The best order of 7 unequal line charges in a linear harmonic trap

7 classical particles move on the x axis: 1 of kind A (charge q = 2, trap energy 1.5x²), 5 of kind B (charge q = 2, trap energy 2x²) and 1 of kind C (charge q = 3, trap energy 0.5x²). A pair at distance r adds −qq′ ln r. Find the order in the ground state, and enclose its energy E₀.

Bounds, including the cost of other orders, are rounded outwards (lower ones down, upper ones up), and the closest rival's energy down and its slack up. Percentages come from the printed bounds.

Clusters first. Write each trap energy as kx²/2. The k total 24, so Lagrange's identity bounds the trap energy below by Σ_pairs kk′r²/48, and each pair can be minimized alone.
pair | number | energy | best r | minimum
AB | 5 | (1/4)r² − 4 ln r | 2.828 | −2.1589
AC | 1 | (1/16)r² − 6 ln r | 6.928 | −8.6136
BB | 10 | (1/3)r² − 4 ln r | 2.449 | −1.5835
BC | 5 | (1/12)r² − 6 ln r | 6 | −7.7506
So E₀ ≥ −74.00. The sum of a triple's three such pair energies has the minimum (certified as below) ABB −4.782 (×10), ABC −18.298 (×5), BBB −3.364 (×10), BBC −16.638 (×10). Each pair lies in 5 triples, and dividing the total by 5 gives E₀ ≥ −67.87. The 35 clusters of 4, divided by 10, give −63.84. The 21 clusters of 5, divided by 10, give −60.95.

In a fixed order each pair energy is convex in x′ − x, so it lies above its tangent at trial positions, a constant force qq′/r. The particles then decouple. With G the net force on one from the others, minimizing kx²/2 − Gx gives E ≥ E_trial − Σ (kx − G)²/(2k) for that whole order. Take ABBBBBC at −2.9, −1.7, −0.8, 0.1, 1, 2, 6. For each later particle, a row gives the distance, the pair energy and the force on that particle.
A₁ | 1.2, −0.7293, 3.333 | 2.1, −2.9677, 1.905 | 3, −4.3944, 1.333 | 3.9, −5.4439, 1.026 | 4.9, −6.3569, 0.816 | 8.9, −13.1163, 0.674
B₂ | 0.9, 0.4214, 4.444 | 1.8, −2.3511, 2.222 | 2.7, −3.973, 1.481 | 3.7, −5.2333, 1.081 | 7.7, −12.2473, 0.779
B₃ | 0.9, 0.4214, 4.444 | 1.8, −2.3511, 2.222 | 2.8, −4.1185, 1.429 | 6.8, −11.5015, 0.882
B₄ | 0.9, 0.4214, 4.444 | 1.9, −2.5674, 2.105 | 5.9, −10.6497, 1.017
B₅ | 1, 0, 4 | 5, −9.6566, 1.2
B₆ | 4, −8.3178, 1.5
particle | G | kx | slack
A₁ | −9.087 | −8.7 | 0.025
B₂ | −6.674 | −6.8 | 0.0020
B₃ | −2.628 | −3.2 | 0.041
B₄ | 0.433 | 0.4 | 0.00014
B₅ | 3.973 | 4 | 9.1×10⁻⁵
B₆ | 7.931 | 8 | 0.00060
C₇ | 6.052 | 6 | 0.0014
The rows' pair energies sum to −33.0085 − 23.3833 − 17.5497 − 12.7957 − 9.6566 − 8.3178, and the trap adds 47.6950. The minimum for ABBBBBC is therefore in [−57.087, −57.016].

trial for ABBBBBC | lower | upper | gap/(Σ_pairs qq′)
equal spacing 1.5 from −4, matched to the equilibrium | −83 | −36 | 49%
equilibrium rounded to 0.1 | −57.087 | −57.016 | 0.074%
equilibrium rounded to 0.01 | −57.0402 | −57.0387 | 0.0016%
equilibrium rounded to 0.001 | −57.0390353 | −57.0390309 | 4.6×10⁻⁶%
Here Σ_pairs qq′ = 96. Measured from the final upper bound, the cluster bounds leave 18%, 11%, 7.1% and 4.1%.

The closest rival, BBBBBAC, taken at −2.5, −1.5, −0.6, 0.2, 1.2, 2.3, 6.1, has the unbalanced forces −0.199, −0.121, −0.547, 1.113, −0.876, 0.327, 0.103, so it can't go below its energy less its slack, −55.596 − 0.319 = −55.915. Certifying all 21 orders (up to reflection) at their equilibria, in interval arithmetic, took 0.05 s. The table has the lowest 14 and the highest two.
rank | order | spacings | E, at least
1 | ABBBBBC | 1.26, 0.92, 0.87, 0.89, 0.99, 4.03 | −57.0390325
2 | BBBBBAC | 1.01, 0.89, 0.87, 0.91, 1.17, 3.82 | −55.66
3 | BABBBBC | 0.92, 0.98, 0.88, 0.89, 0.99, 4.03 | −54.64
4 | BBBBABC | 1.01, 0.89, 0.87, 0.94, 0.93, 4.01 | −53.91
5 | BBABBBC | 0.99, 0.85, 0.89, 0.89, 0.99, 4.03 | −53.54
6 | BBBABBC | 1.00, 0.89, 0.86, 0.87, 0.98, 4.03 | −53.31
7 | ACBBBBB | 0.90, 1.82, 0.92, 0.87, 0.89, 1.00 | −36.44
8 | ABBBBCB | 1.26, 0.92, 0.87, 0.91, 1.60, 0.76 | −34.06
9 | BABBBCB | 0.91, 0.98, 0.87, 0.91, 1.60, 0.76 | −31.57
10 | BBBBACB | 1.00, 0.89, 0.87, 0.96, 1.53, 0.75 | −30.62
11 | BBABBCB | 0.98, 0.84, 0.89, 0.90, 1.60, 0.76 | −30.40
12 | BBBABCB | 0.99, 0.88, 0.86, 0.89, 1.60, 0.75 | −30.09
13 | ABCBBBB | 1.17, 0.86, 1.23, 0.87, 0.88, 0.99 | −27.14
14 | ABBBCBB | 1.25, 0.91, 0.87, 1.18, 0.86, 0.93 | −26.40
20 | BABCBBB | 0.88, 0.95, 0.98, 0.99, 0.86, 0.97 | −21.78
21 | BBACBBB | 0.95, 0.81, 1.01, 0.99, 0.86, 0.97 | −20.47
The first equilibrium's energy is at most −57.0390324. So −57.0390325 ≤ E₀ ≤ −57.0390324, and the ground state is ABBBBBC. Any inequivalent order costs at least 1.3 more, about 1.4% of Σ_pairs qq′.